Eleven spin-½ electrons on Haldane's sphere at 2l = 10 with V₀ repulsion, total spin 3/2

N = 11 spin-½ electrons share the 11 orbitals of one Landau level on a sphere, a finite shell with l = 5. That is the value 2l = N − 1 of the ferromagnetic ν = 1 state. With n_m the number of pairs of angular momentum 2l − m (spin triplets for odd m, singlets otherwise), and Haldane's pseudopotentials V_m as coefficients,
H = n₀.
Bound the lowest energy E with total spin S = 3/2.

After allowing for any numerical error, bounds are rounded outwards (lower ones down, upper ones up), and the certificate's constant down. Gaps come from the printed numbers, and the shares of the excess are rounded to sum to 100%.

The 11 numbers n_m ≥ 0 sum to 55, of which S(S + 1)/2 + 3N(N − 2)/8 = 39 are triplets. Spread evenly over the pair states they give 5.091, the mean energy of all 81,675 states with S = S_z = 3/2. The best S = 3/2 vector in 5,674 occupation states (1 s) gives E ≤ 1.070. Gaps to the upper bound are given as shares of the 4.021 gained below that mean.

Minimizing ⟨H⟩ over mean n_m, under conditions that every state obeys, bounds E from below. The rank-k density multipole has the square G_k = 11 + 2 Σ R_k(m) n_m ≥ 0, where the 6j symbol in R_k(m) = 11(−1)^m{5 5 10−m; 5 5 k} makes it a polynomial in x = (10 − m)(11 − m)/60 − 1: R₁ = x, R₂ = (60 x² + x − 20)/39. The spin density gives G′_k = 33 + 2 (Σ_triplet − 3 Σ_singlet) R_k n_m ≥ 0.
The G_k with k ≤ 6 leave the bound at the trivial 0.
With G₁, …, G₈ alone, the minimum 0.003 has n₀ ≈ 0.00307, n₁ ≈ 18.96, n₂ ≈ 0.265, n₃ ≈ 13.98, n₄ ≈ 2.65, n₅ = 315/52, n₆ ≈ 6.81, n₈ ≈ 5.38 and n₁₀ ≈ 0.903, where R₇ ≈ 0.004, −0.038, 0.164, −0.362, 0.368, 0.038, −0.410, 0.508, −1.000 and G₁ = G₂ = G₃ = G₄ = G₅ = G₆ = G₇ = 0.
Each row gives the bound, and the multipole that its minimum violates most (relative to its constant term), both from unrounded n_m.
conditions | E ≥ | gap | worst multipole | time
G_k, k ≤ 6 | 0.000 | 27% | G′₂ = −17 | 2 ms
G_k, k ≤ 8 | 0.003 | 27% | G′₂ = −15 | 2 ms
all G_k, G′_k | 0.004 | 27% | all ≥ 0 | 6 ms

A rounded certificate for the full linear program subtracts
0.217 G₁ + 0.2502 G₂ + 0.2001 G₃ + 0.1201 G₄ + 0.0545 G₅ + 0.019 G₆ + 0.0043 G₇ + 0.0001 G′₂ − 0.0012 (triplets − 39)
from H, leaving the constant −9.56730 and pair energies ≥ 0.17380. So E ≥ 55·0.17380 − 9.56730 ≥ −0.009. The best trial state's excess of 1.079 over that sits, by unrounded values, in G₃ (23%), G₄ (23%), G₅ (15%), G₂ (14%), G₁ (14%) and G₆ (7%), with the other 4% in smaller terms. The unrounded certificate, which isn't printed, proves the stronger 0.004.

For cubic O, O†O + OO† has no three-body part, so it constrains the n_m too. Its positivity for O = a†a†a† (T1: 25 blocks up to 4×4, 40 ms) gives 0.605 (gap 12%). Adding O = a†a†a (T2: 31 blocks up to 11×11, 0.1 s) gives 0.746 (gap 8.1%). In all, 0.746 ≤ E ≤ 1.070, with the lower bound from the run with T2, whose own certificate isn't printed.

The mean n_m for m ≤ 9 at each optimum, and the structure factor from all the unrounded n_m (uncertified):
m | x | spread evenly | linear program | + T1, T2 | best trial
0 | 0.83 | 5.09 | 0.004 | 0.75 | 1.07
1 | 0.50 | 13.47 | 18.94 | 16.97 | 16.44
2 | 0.20 | 4.12 | 0.37 | 3.03 | 3.69
3 | −0.07 | 10.64 | 13.60 | 11.19 | 10.74
4 | −0.30 | 3.15 | 3.52 | 4.08 | 4.43
5 | −0.50 | 7.80 | 4.78 | 6.60 | 6.66
6 | −0.67 | 2.18 | 7.87 | 4.38 | 3.86
7 | −0.80 | 4.96 | 0 | 3.13 | 3.70
8 | −0.90 | 1.21 | 4.10 | 3.13 | 2.43
9 | −0.97 | 2.13 | 1.68 | 1.12 | 1.45
G_k/11 for k = 1, …, 10, linear program: 0, 0, 0, 0, 0, 0, 0, 0.28, 1.61, 1.37.
+ T1, T2: 0.00, 0.07, 0.07, 0.13, 0.23, 0.31, 0.43, 0.55, 0.83, 1.14.
Best trial: 0.06, 0.05, 0.11, 0.19, 0.28, 0.38, 0.50, 0.63, 0.78, 0.95.

The same conditions, spin by spin:
S | E ≥ | E ≤
1/2 | 0.816 | 1.259
3/2 | 0.746 | 1.070
5/2 | 0.629 | 0.851
7/2 | 0.466 | 0.602
9/2 | 0.256 | 0.319
11/2 | 0.000 | 0.001
So the ground state has S = 11/2.